Two qubits with YY coupling, and one mode with anisotropic coupling

With Pauli matrices X, Y, Z and an untruncated oscillator a, in units of a's quantum,
H = 0.25(Z₁ + Z₂) + 0.5Y₁Y₂ + a†a + [(0.8(X₁ + X₂) − 0.4i(Y₁ + Y₂))a† + h.c.].
Bound the ground energy E from below, by sums of squares and by constraints on the ground state's moments.

Bounds are rounded outwards (lower ones down, upper ones up). Gaps and percentages come from the printed numbers, unless stated otherwise.

H is real and commutes with Z₁Z₂(−1)^(a†a) and the relabelling (2 → 1, 1 → 2). A Ritz state with up to 16 quanta gives E ≤ −2.65223, which is S ≈ 1.95 below the uncoupled level at −0.707. Dropping the square A†A with A = 0.8(X₁ + X₂) − 0.4i(Y₁ + Y₂) + a leaves −1.6 − 0.39(Z₁ + Z₂) − 1.28X₁X₂ + 0.18Y₁Y₂, so E ≥ −3.2553, a gap of 0.31 S.

Any other squares A†A may be dropped too, if what remains acts on the qubits alone. Letting A combine a, a† and qubit operators of the same symmetry gives −2.7687, closing 81% of that gap. Further terms in A, the best pair first, with the runners-up in brackets:
Y₁Y₂a and Y₁Y₂a†: −2.7570, 83% closed (in their place, the pair with Z₁Z₂a would reach about −2.7600 and that with X₁X₂a −2.7632).
X₁X₂a and X₁X₂a†: −2.7507, 84% closed (in their place, the pair with Z₁Z₂a would reach about −2.7507 and that with (Z₁a + Z₂a) −2.7570).
(Z₁a + Z₂a) and (Z₁a† + Z₂a†): −2.6634, 98% closed (in their place, the pair with (i(X₁Y₂a + Y₁X₂a)) would reach about −2.6634 and that with Z₁Z₂a −2.7507).

Pruned and rounded, such a certificate is H = R + Σ Qᵢⱼvᵢ†vⱼ, with Q positive semidefinite and given by its lower triangle:
v = (X₁ + X₂, i(Y₁ + Y₂), X₁Z₂ + Z₁X₂, i(Y₁Z₂ + Z₁Y₂), a, a†),
Q = [0.644; −0.079, 0.244; −0.016, −0.192, 0.163; 0.057, 0.03, −0.032, 0.012; 0.694, −0.261, 0.129, 0.034, 0.882; 0.106, 0.139, −0.129, 0.034, 0, 0.118].
Expanding reproduces H's terms with oscillators, here up to adjoints and relabelling:
X₁a: 0.694 + 0.106 = 0.8
iY₁a: 0.261 + 0.139 = 0.4
a†a: 0.882 + 0.118 = 1
X₁Z₂a: 0.129 − 0.129 = 0
iY₁Z₂a: −0.034 + 0.034 = 0
What remains is R = −2.244 − 0.544X₁X₂ − 0.542Y₁Y₂ − 0.54Z₁Z₂, whose lowest eigenvalue gives E ≥ −2.79. This short version closes 77% of the first gap.

Allowing every A that is linear in the oscillator is the same as minimizing ⟨H⟩ over moments of degree 2 with all ⟨A†A⟩ ≥ 0, and gives −2.6634. An eigenstate also has ⟨[H, O]⟩ = 0, which that optimum violates. Of the most violated cases, these four gain most, with shares from unrounded bounds:
[H, X₁Z₂a] = −0.8Z₂ + 0.4(X₁X₂ − Z₁Z₂) − 0.8iX₁Y₂ − X₁Z₂a + 0.5iY₁Z₂a − 0.8(X₁X₂a² − X₁X₂a†a − Z₁Z₂a² + Z₁Z₂a†a) − 1.6i(X₁Y₂a² + X₁Y₂a†a) has the mean 0.15. Imposed alone, it closes 4.5% of what is left.
[H, X₁a] = −0.8 − 0.4Z₁ − 0.8X₁X₂ + 0.4iX₁Y₂ − X₁a + 0.5iY₁a − iZ₁Y₂a + 0.8(Z₁a² − Z₁a†a) has the mean 0.068. Imposed alone, it closes 1.9% of what is left.
[H, iY₁a] = −0.4 − 0.8Z₁ − 0.8iY₁X₂ − 0.4Y₁Y₂ + 0.5X₁a − iY₁a − 1.6(Z₁a² + Z₁a†a) has the mean −0.16. Imposed alone, it closes under 1% of what is left.
[H, iY₁Z₂a] = −0.4Z₂ + 0.4iY₁X₂ + 0.8(Y₁Y₂ − Z₁Z₂) − X₂a + 0.5X₁Z₂a − iY₁Z₂a − 0.8i(Y₁X₂a² − Y₁X₂a†a) + 1.6(Y₁Y₂a² + Y₁Y₂a†a − Z₁Z₂a² − Z₁Z₂a†a) has the mean −0.047. Imposed alone, it closes under 1% of what is left.
A ground state has ⟨O†[H, O]⟩ ≥ 0 as well, since O cannot lower its energy. One case limits the fourth moment:
O = a²: ⟨1.6(X₁a†²a + X₂a†²a) − 0.8i(Y₁a†²a + Y₂a†²a) + 2a†²a²⟩ ≤ 0.

In the table O runs over the products whose commutator fits the degree, and ⟨Oᵢ†[H, Oⱼ]⟩ is a positive matrix.
constraints | moments | lower bound | gap/S | time
degree 2: squares | 19 | −2.6634 | 0.0057 | 8 ms
and [H, O] | 19 | −2.6627 | 0.0054 | 9 ms
and O†[H, O] | 19 | −2.6627 | 0.0054 | 20 ms
degree 4: squares alone | 44 | −2.6634 | 0.0057 | 20 ms
and O†[H, O] for O = a² | 44 | −2.6622 | 0.0051 | 20 ms
and [H, O] | 44 | −2.6558 | 0.0018 | 20 ms
and O†[H, O] | 44 | −2.65254* | 1.6e-4 | 70 ms
*Proved, but the solver was too inaccurate to tell whether these constraints give more.
Squares of degree 4 alone gain nothing, as their quartic terms cannot cancel. The solver's residuals are bounded with the ground state's ‖aᵏψ‖ ≤ 2.4ᵏ, which follows from taking those powers for O. Maximizing ⟨H⟩ under the last row's constraints gives E ≤ −2.6470 with no trial state.

With ⟨H⟩ held below the Ritz bound, the sixth row encloses these moments of the equal mixture of ground states:
moment | first row's optimum (uncertified) | proved
⟨Z₁⟩ | −0.047 | [−0.06, −0.04]
⟨Y₁Y₂⟩ | −0.123 | [−0.11, −0.08]
⟨X₁a⟩ | −1.539 | [−1.55, −1.51]
⟨iY₁a⟩ | −0.062 | [−0.08, −0.06]
⟨a²⟩ | 2.412 | [2.35, 2.42]
⟨a†a⟩ | 2.445 | [2.36, 2.46]